Proving the ground-state spin of a dimer of σ-, π- and δ-bonded ions with 10 electrons as the crystal field varies

The cluster has eight orbitals and 10 electrons, with model parameters in eV:
- ion A: orbitals σ, π, π′ and δ at ε = 0, with π, π′ and δ raised by 0.5; U = 2, J = 0.3
- ion B: orbitals σ, π, π′ and δ at ε = −0.5, with π, π′ and δ raised by 0.5; U = 2, J = 0.3
Each atom has Σ εᵢnᵢ + U Σ nᵢ↑nᵢ↓, plus Kanamori's (U − 5J/2)nᵢnⱼ − 2J Sᵢ·Sⱼ + J(c†ᵢ↑c†ᵢ↓cⱼ↓cⱼ↑ + h.c.) for each pair of its orbitals. The hopping −t Σσ (c†ᵢσ cⱼσ + h.c.) has t = 2 for A(σ)–B(σ); t = 1 for A(π)–B(π) and A(π′)–B(π′); t = 0.25 for A(δ)–B(δ).

Let H(λ) be this Hamiltonian with λ eV added to the levels of A(π) and B(π). E(S) is the finite model's lowest energy with 10 electrons and total spin S. Which spin is lowest at each point of 1 ≤ λ ≤ 4?

Lower bounds are rounded down, intervals where the spin is proved are rounded inwards, and those that contain a crossing outwards. Percentages come from the printed intervals.

Values on a grid prove nothing in between, but each E is a minimum of functions linear in λ, and so is concave. It therefore lies above the chord through any two lower bounds, between their points, and below the straight line ⟨H(λ)⟩ of any one trial state, whose slope is that state's occupation of the raised orbitals. The lower bounds below come from verified Cholesky factorizations (the numbers of multiplets are 1176 for S = 0 and 1512 for S = 1; 6.9 s in all), and the lines from the lowest state at each point, rounded upwards.

λ | E(0) ≥ | line above E(0) | E(1) ≥ | line above E(1) | other spins ≥
1 | 24.0195 | 22.0235 + 1.9962λ | 24.3967 | 22.3968 + 2λ | 25.2322
1.8 | 25.6059 | 22.1045 + 1.9453λ | 25.6526 | 23.8275 + 1.0141λ | 26.1416
1.852 | 25.7066 | 22.1387 + 1.9266λ | 25.7053 | 23.8286 + 1.0134λ | 26.1943
2 | 25.9828 | 22.4683 + 1.7574λ | 25.8552 | 23.8317 + 1.0118λ | 26.3441
2.35 | 26.2429 | 25.981 + 0.1116λ | 26.2088 | 23.8377 + 1.0091λ | 26.6975
2.5 | 26.2550 | 26.1063 + 0.0596λ | 26.3601 | 23.8399 + 1.0082λ | 26.8487
3 | 26.2734 | 26.1986 + 0.025λ | 26.4150 | 26.3643 + 0.017λ | 27.3520
4 | 26.2903 | 26.2432 + 0.0118λ | 26.4276 | 26.3898 + 0.0095λ | 28.3565

The lines above E(0) from λ = 3 and 4 meet at λ ≈ 3.379, at a height of 26.2831. The nearest rival chord, under E(1), is at 26.4198 there and clears both ends too, so S = 0 on that whole interval. Between λ = 2.5 and 2.35, the chord under E(1) minus the line 26.1063 + 0.0596λ above E(0) goes from 0.1048 to −0.03756, which gives S = 0 from 2.5 down to 2.390. Between λ = 2.35 and 2.5, the chord under E(0) minus the line 23.8377 + 1.0091λ above E(1) goes from 0.033815 to −0.10545, which gives S = 1 from 2.35 up to 2.3864. The points were chosen one at a time, each near the middle of a long stretch that was still open. Using every interval's chords and the lines from its two ends, they decide this much:

point added | proved | share of the range left open
1 and 4 | S = 0 on (1, 1.28) and (3.8, 4) | 84%
2 | S = 0 on (1, 1.7) and (3.5, 4); S = 1 on (1.87, 2.14) | 51%
3 | S = 0 on (1, 1.7) and (2.74, 4); S = 1 on (1.87, 2.17) | 25%
2.5 | S = 0 on (1, 1.7) and (2.39, 4); S = 1 on (1.87, 2.27) | 9.7%
1.8 | S = 0 on (1, 1.84) and (2.39, 4); S = 1 on (1.86, 2.27) | 4.7%
2.35 | S = 0 on (1, 1.8499) and (2.3885, 4); S = 1 on (1.854, 2.3864) | 0.21%
1.852 | S = 0 on (1, 1.8503) and (2.3885, 4); S = 1 on (1.8508, 2.3864) | 0.087%

The singlet and the triplet cross somewhere in 1.8503 ≤ λ ≤ 1.8508. At λ = 1.852 their lines' slopes are 1.9266 and 1.0134, so raising λ favours the triplet. The triplet and the singlet cross somewhere in 2.3864 ≤ λ ≤ 2.3885. At λ = 2.35 their lines' slopes are 1.0091 and 0.1116, so raising λ favours the singlet.